Borromean windows of AABC and its parts, in soft-core wells

Particles move in the three-dimensional continuum at zero total momentum, with H = Σkᵢpᵢ² + gΣxᵢⱼ v(rᵢⱼ), p = −i∇ and v(r) = 4 exp(−(r/0.3)²) − exp(−r²). Here k = ħ²/2m is 1/5 for A, 1 for B and 1/2 for C, and x is 0.27 for AA, 1 for AB, 0.41 for AC and 1.2 for BC. Like particles are bosons. For AAB, AAC, ABC and AABC, numbered as written, bound the critical g above which H has negative spectrum. Which can be bound while none of their parts is?

Bounds are rounded outwards (lower ones down, upper ones up), which can only narrow a proved window. The table's ratios come from the printed bounds, and are also rounded outwards.

Counting nodes at zero energy shows that p² + gv first binds at g₀ ∈ [3.2572, 3.2573]. So a pair binds at g₀(kᵢ + kⱼ)/x, which is in [4.825, 4.826] for AA, [3.908, 3.909] for AB, [5.561, 5.562] for AC and [4.071, 4.072] for BC.
If the kinetic energy T is at least Σaᵢⱼpᵢⱼ², with each pᵢⱼ conjugate to rᵢⱼ, then H ≥ 0 for g ≤ g₀ min(a/x). The naive shares (kᵢ + kⱼ)/(number of bodies − 1) drop each pair's overall motion, and Hall and Post's (kᵢ + kⱼ)(mᵢ + mⱼ)/Σm do not. Better still, take a simplex with squared edges Dᵢⱼ, put (Dⱼₗ − Dᵢₗ)/2Dᵢⱼ of each spectator's pₗ into pᵢⱼ, match T whenever pᵢ = −pⱼ and the rest vanish, and tune D until a is nearly proportional to x. Shares and their equations are exact rationals, used unrounded, and decimals of a/x are rounded down. In the other direction, a trial state has negative energy above g = ⟨T⟩/⟨−Σxv⟩.

AAB. For AA and AB, the naive a/x = (20/27, 3/5) gives 1.954, and Hall and Post's (1.346, 0.6545) gives 2.131. Edges D₁₂ = 17 and D₁₃ = 25 give p₁₂ = (p₁ − p₂)/2 and p₁₃ = (p₁ − p₃)/2 + (4/25)p₂. Matching needs
a₁₂ + 0.2312 a₁₃ = 0.4
(1/4) a₁₂ + 1.4356 a₁₃ = 1.2
so T ≈ 0.2154 p₁₂² + 0.7984 (p₁₃² + p₂₃²). Now a/x ≥ (0.7978, 0.7983), and nothing binds up to 2.598.

AAC. For AA and AC, the naive a/x = (20/27, 35/41) gives 2.412, and Hall and Post's (1.234, 0.9959) gives 3.243. Edges D₁₂ = 19 and D₁₃ = 27 give p₁₂ = (p₁ − p₂)/2 and p₁₃ = (p₁ − p₃)/2 + (4/27)p₂. Matching needs
a₁₂ + 0.2476 a₁₃ ≈ 0.4
(1/4) a₁₂ + 1.4201 a₁₃ ≈ 0.7
so T ≈ 0.2906 p₁₂² + 0.4418 (p₁₃² + p₂₃²). Now a/x ≥ (1.076, 1.077), and nothing binds up to 3.504.

ABC. For AB, AC and BC, the naive a/x = (3/5, 35/41, 5/8) gives 1.954, and Hall and Post's (9/10, 1.493, 15/32) gives only 1.526. Edges D₁₂ = 46, D₁₃ = 43 and D₂₃ = 55 give p₁₂ = (p₁ − p₂)/2 + (3/23)p₃, p₁₃ = (p₁ − p₃)/2 + (9/86)p₂ and p₂₃ = (p₂ − p₃)/2 − (3/110)p₁. Matching needs
a₁₂ + 0.1563 a₁₃ + 0.2780 a₂₃ ≈ 1.2
0.1366 a₁₂ + a₁₃ + 0.2235 a₂₃ ≈ 0.7
0.3974 a₁₂ + 0.3656 a₁₃ + a₂₃ ≈ 1.5
so T ≈ 0.8586 p₁₂² + 0.3526 p₁₃² + 1.030 p₂₃². Now a/x ≥ (0.8585, 0.8599, 0.8582), and nothing binds up to 2.795.

AABC. For AA, AB, AC and BC, the naive a/x = (0.4938, 2/5, 0.5691, 5/12) gives 1.302, and Hall and Post's (1.139, 0.5538, 0.9193, 0.2884) gives only 0.939. Edges D₁₂ = 49, D₁₃ = 70, D₁₄ = 69 and D₃₄ = 87 give p₁₂ = (p₁ − p₂)/2, p₁₃ = (p₁ − p₃)/2 + (3/20)p₂ + (9/70)p₄, p₁₄ = (p₁ − p₄)/2 + (10/69)p₂ + (17/138)p₃ and p₃₄ = (p₃ − p₄)/2 − (1/174)(p₁ + p₂). Matching needs
a₁₂ + 0.245 a₁₃ + 0.2522 a₁₄ ≈ 0.4
(1/4) a₁₂ + 1.4225 a₁₃ + 0.1425 a₁₄ + 0.2558 a₃₄ ≈ 1.2
(1/4) a₁₂ + 0.1384 a₁₃ + 1.4159 a₁₄ + 0.2443 a₃₄ ≈ 0.7
0.7902 a₁₃ + 0.7767 a₁₄ + a₃₄ ≈ 1.5
so T ≈ 0.1751 p₁₂² + 0.6453 (p₁₃² + p₂₃²) + 0.2651 (p₁₄² + p₂₄²) + 0.7842 p₃₄². Now a/x ≥ (0.6484, 0.6452, 0.6465, 0.6535), and nothing binds up to 2.101.

Sums of correlated Gaussians (their number and time in brackets) give upper bounds. The last column is the critical g relative to the g at which one of the cluster's pairs first binds, so it is at most 1.
cluster | critical g ≥ | ≤, small basis | ≤, large basis | ratio
AAB | 2.598 | 3.128 (8, 0.1 s) | 3.105 (32, 1.1 s) | [0.664, 0.795]
AAC | 3.504 | 4.234 (8, 0.1 s) | 4.182 (32, 1.2 s) | [0.726, 0.867]
ABC | 2.795 | 3.396 (8, 0.1 s) | 3.331 (32, 0.5 s) | [0.715, 0.853]
AABC | 2.101 | 2.697 (10, 0.2 s) | 2.664 (48, 4.3 s) | [0.537, 0.682]
AAB is bound with no bound part for 3.105 < g ≤ 3.908. AAC is bound with no bound part for 4.182 < g ≤ 4.825. ABC is bound with no bound part for 3.331 < g ≤ 3.908. AABC has negative spectrum before any pair does, but AAB is only excluded up to 2.598, so which of them binds first is undecided.